Weighted clusters for the spin-1/2 XXZ model on a bond-depleted face-centred cubic lattice, J = (1, 1, 0.5), Δ = 0.5

Spins 1/2 sit on an infinite face-centred cubic lattice with 1/6 of its bonds removed. Its 3D cell has three sites (A1, A2, B), and A2(−1,0,0) is A2 shifted by (−1,0,0) cells. Each cell's 15 bonds form three symmetry classes:
class 1, J₁ = 1: A1–A2, A1–A2(−1,0,0), A1–A2(−1,1,0) (making sheets)
class 2, J₂ = 1: A1–B(0,0,−1), A1–B(−1,0,−1), A1–B(0,−1,−1), A2–B, A2–B(0,−1,0), A2–B(1,−1,0) (making sheets)
class 3, J₃ = 0.5: A1–A1(1,0,0), A1–A1(0,1,0), A1–A1(1,−1,0), A2–A2(1,0,0), A2–A2(0,1,0), A2–A2(1,−1,0) (making sheets)
H = Σ J (SˣᵢSˣⱼ + SʸᵢSʸⱼ + Δ SᶻᵢSᶻⱼ) counts each bond once, with Δ = 0.5 and ħ = 1. Bound the ground-state energy per site, e.

Bounds are rounded outwards (lower ones down, upper ones up). Unless stated otherwise, gaps and percentages come from the printed numbers.

Let t₁, t₂, t₃ be the means of ⟨SˣSˣ + SʸSʸ⟩ over each class and z₁, z₂, z₃ those of ⟨SᶻSᶻ⟩ over each class. Then e = t₁ + 2t₂ + t₃ + 0.5 z₁ + z₂ + 0.5 z₃. One bond splits by its total Sᶻ, with levels −0.625, 0.375, 0.125 in classes 1 and 2; −0.3125, 0.1875, 0.0625 in class 3. Term by term, e ≥ −3 × 0.625 − 2 × 0.3125 = −2.5000.

Any state bounds e from above. These repeat a unit along the given cell vectors, perhaps with commuting or disjoint gates on top, so that interval arithmetic can evaluate them on the infinite lattice.
optimized unit | repeated by | e ≤
six unentangled spins | (1,0,0) (0,1,0) (0,0,2) | −0.5 + 10⁻⁶
six spins with 30 commuting gates exp(−iθSᶻSᶻ), one a bond, in local axes | (1,0,0) (0,1,0) (0,0,2) | −0.6088
one 6-site cluster | (1,0,0) (0,1,0) (0,0,2) | −0.5377
one 6-site cluster joined by one 4-site and one 2-site gate | (1,0,0) (0,1,0) (0,0,2) | −0.5658

For Anderson's cluster bound, spread one cell's total couplings, 3 for t₁, 6 for t₂, 3 for t₃, 1.5 for z₁, 3 for z₂ and 1.5 for z₃, over the matching terms in a cluster, to make an operator W. Averaged over its symmetry copies, ⟨W⟩ = 3e in the ground state, so e ≥ λ/3 for its lowest eigenvalue λ. The weights can be tuned, and other terms added with weights that cancel over equivalent places, since neither changes that average. These are six of 50 clusters tried with tuned weights, each the best trade-off of bound and simplicity in its size range, except III, picked as a weaker contrast:
I, a triangle with three of its 20 neighbours: A1, A1(1,0,0), B(0,0,−1), A1(0,1,0), A2, A2(0,0,−1)
II, a class-2 bond with six of its 14 neighbours: A1, B(0,0,−1), A1(1,0,0), A1(0,1,0), A2, A2(−1,1,0), A2(0,0,−1), A2(−1,1,−1)
III, a tetrahedron with three of its 24 neighbours and one further site: A1, A1(1,0,0), A1(0,1,0), B(0,0,−1), A2, A2(0,1,0), A2(−1,1,0), B
IV, a class-2 bond with seven of its 14 neighbours: A1, B(0,0,−1), A2(−1,0,0), A1(1,0,0), A1(0,1,0), A2, A2(−1,1,0), A2(0,0,−1), A2(−1,1,−1)
V, a class-2 bond with nine of its 14 neighbours: A1, B(0,0,−1), A2(0,1,−1), A1(1,0,0), A1(0,1,0), A2, A2(−1,1,0), A1(1,−1,0), A1(−1,1,0), A2(0,0,−1), A2(−1,1,−1)
VI, a tetrahedron with nine of its 24 neighbours and one further site: A1, A1(1,0,0), A1(0,1,0), B(0,0,−1), A2, A2(0,1,0), A2(−1,1,0), B, A1(1,1,0), A1(1,−1,0), A1(−1,1,0), A2(0,0,−1), A2(0,1,−1), A2(−1,1,−1)

The table has certified lower bounds on e, with the number of free weights in brackets. The gap is from a row's best bound to the best trial state's energy, relative to that energy's magnitude, 0.6088.
cluster | sites | bonds by class | equal weights | tuned weights | added pair terms | added four-site terms | gap | seconds
I | 6 | 2+4+3 | −0.9917 | −0.8286 (6) | none free | −0.8278 (9) | 36% | 0.2
II | 8 | 4+5+5 | −0.8328 | −0.7656 (12) | −0.7622 (14) | −0.7546 (95) | 24% | 1
III | 8 | 6+6+6 | −0.8439 | none free | none free | none free | 39% | 0.1
IV | 9 | 5+5+7 | −0.8238 | −0.7155 (16) | −0.7153 (20) | not run | 17% | 0.4
V | 11 | 6+6+11 | −0.7445 | −0.6985 (22) | −0.6965 (34) | not run | 14% | 1
VI | 14 | 9+9+15 | −0.7433 | −0.6835 (12) | −0.6816 (16) | not run | 12% | 14
On VI, tuned weights close 44% of the gap from −0.7433 and added pair terms 1.4%. The 6 sites of I beat the 8 of III by 0.0161.

Number the sites of II from 1 to 8. Each row's terms share its weight evenly.
for | terms | equal weight | mean in a ground state of that W | tuned weight
t₁ | 1–5, 1–6 | 1.5 | −0.172 | 2.44
t₁ | 3–5, 4–6 | 1.5 | −0.423 | 0.56
t₂ | 1–2 | 1.2 | −0.384 | 1.88
t₂ | 2–3, 2–4 | 2.4 | −0.174 | 2.26
t₂ | 2–7, 2–8 | 2.4 | 0.000 | 1.86
t₃ | 1–3, 1–4 | 1.2 | 0.116 | 1.61
t₃ | 3–4 | 0.6 | −0.072 | 0.42
t₃ | 5–6 | 0.6 | −0.076 | 0.5
t₃ | 7–8 | 0.6 | −0.500 | 0.47
z₁ | 1–5, 1–6 | 0.75 | −0.079 | 0.9
z₁ | 3–5, 4–6 | 0.75 | −0.201 | 0.6
z₂ | 1–2 | 0.6 | −0.179 | 0.58
z₂ | 2–3, 2–4 | 1.2 | −0.077 | 1.05
z₂ | 2–7, 2–8 | 1.2 | 0.000 | 1.37
z₃ | 1–3, 1–4 | 0.6 | 0.043 | 1.06
z₃ | 3–4 | 0.3 | −0.032 | 0.16
z₃ | 5–6 | 0.3 | −0.028 | 0.1
z₃ | 7–8 | 0.3 | −0.250 | 0.18
Equal weights let t₂ be −0.384 on 1–2 but 0.000 on the equivalent 2–7. Tuning gives these two terms the weights 1.9 and 0.93, and both means become −0.236 in a mixture of the tuned W's lowest states. For total Sᶻ = 0, 1, 2, 3, 4, W's lowest levels are −2.2977, −2.2968, −2.1223, −1.1010, 1.5000. With these rounded weights, interval Cholesky factorization proves W ≥ −2.2977, so e ≥ −0.7659. The table's −0.7656 comes from a separate certificate, with the weights tuned to seven decimals.

That optimum still tells apart operators that the lattice makes equivalent. Added terms equalize the sets (a) and (b) in turn.
set | added terms | mean just before its turn | weight
(a) | SˣSˣ + SʸSʸ on 1–7, 1–8 | 0.136 | −0.37
(a) | SˣSˣ + SʸSʸ on 3–7, 4–8 | 0.178 | 0.37
(b) | Sᶻ₁Sᶻ₇, Sᶻ₁Sᶻ₈ | 0.018 | −0.25
(b) | Sᶻ₃Sᶻ₇, Sᶻ₄Sᶻ₈ | 0.041 | 0.25
The 18 earlier weights are now 2.11, 0.89, 1.65, 2.56, 1.79, 2.06, 0.08, 0.48, 0.38, 0.73, 0.77, 0.63, 0.96, 1.41, 1.44, −0.17, 0.13, 0.1. With this rounding, W ≥ −2.2868, so e ≥ −0.7623, a gain of 0.0036. With unrounded weights, the two steps bring 70% and 30% of the gain. The table's −0.7622 comes from a separate certificate, with the weights tuned to seven decimals.

The best lower bound is the table's entry for VI with added pair terms, whose certificate isn't printed. So −0.6816 ≤ e ≤ −0.6088, which is 0.1088 to 0.1816 below the unentangled state's −0.5.
uncertified mean | optimum of cluster VI | best trial state | difference × coefficient in e
t₁ | −0.2682 | −0.2560 | 0.0122
t₂ | −0.2476 | −0.2479 | −0.0006
t₃ | 0.1721 | 0.2025 | 0.0304
z₁ | −0.0789 | −0.0509 | 0.0140
z₂ | −0.0521 | −0.0395 | 0.0126
z₃ | 0.0027 | 0.0107 | 0.0040
The last column adds up to 0.0726, which differs from cluster VI's gap of 0.0728 owing to rounding.

Retuning cluster V, without added terms, at other values of Δ gives these bounds, beside some of its uncertified means:
Δ | e ≥ | z₁ | z₂ | z₃
−0.1 | −0.5968 | −0.07 | −0.04 | 0.02
0.1 | −0.6269 | −0.08 | −0.05 | 0.01
0.3 | −0.6608 | −0.09 | −0.05 | 0.01
0.7 | −0.7401 | −0.10 | −0.06 | 0.004
0.9 | −0.7861 | −0.11 | −0.08 | 0.01
1.3 | −0.9032 | −0.16 | −0.14 | 0.11
Used as a trial state at another Δ, the original ground state has energy e + (z₁ + 2z₂ + z₃)(Δ − 0.5), which can't be below that row's bound. Since e ≤ −0.6088, Δ = 1.3 gives z₁ + 2z₂ + z₃ ≥ (−0.9032 + 0.6088)/0.8 ≥ −0.368 and Δ = −0.1 gives z₁ + 2z₂ + z₃ ≤ (−0.5968 + 0.6088)/(−0.6) ≤ −0.020.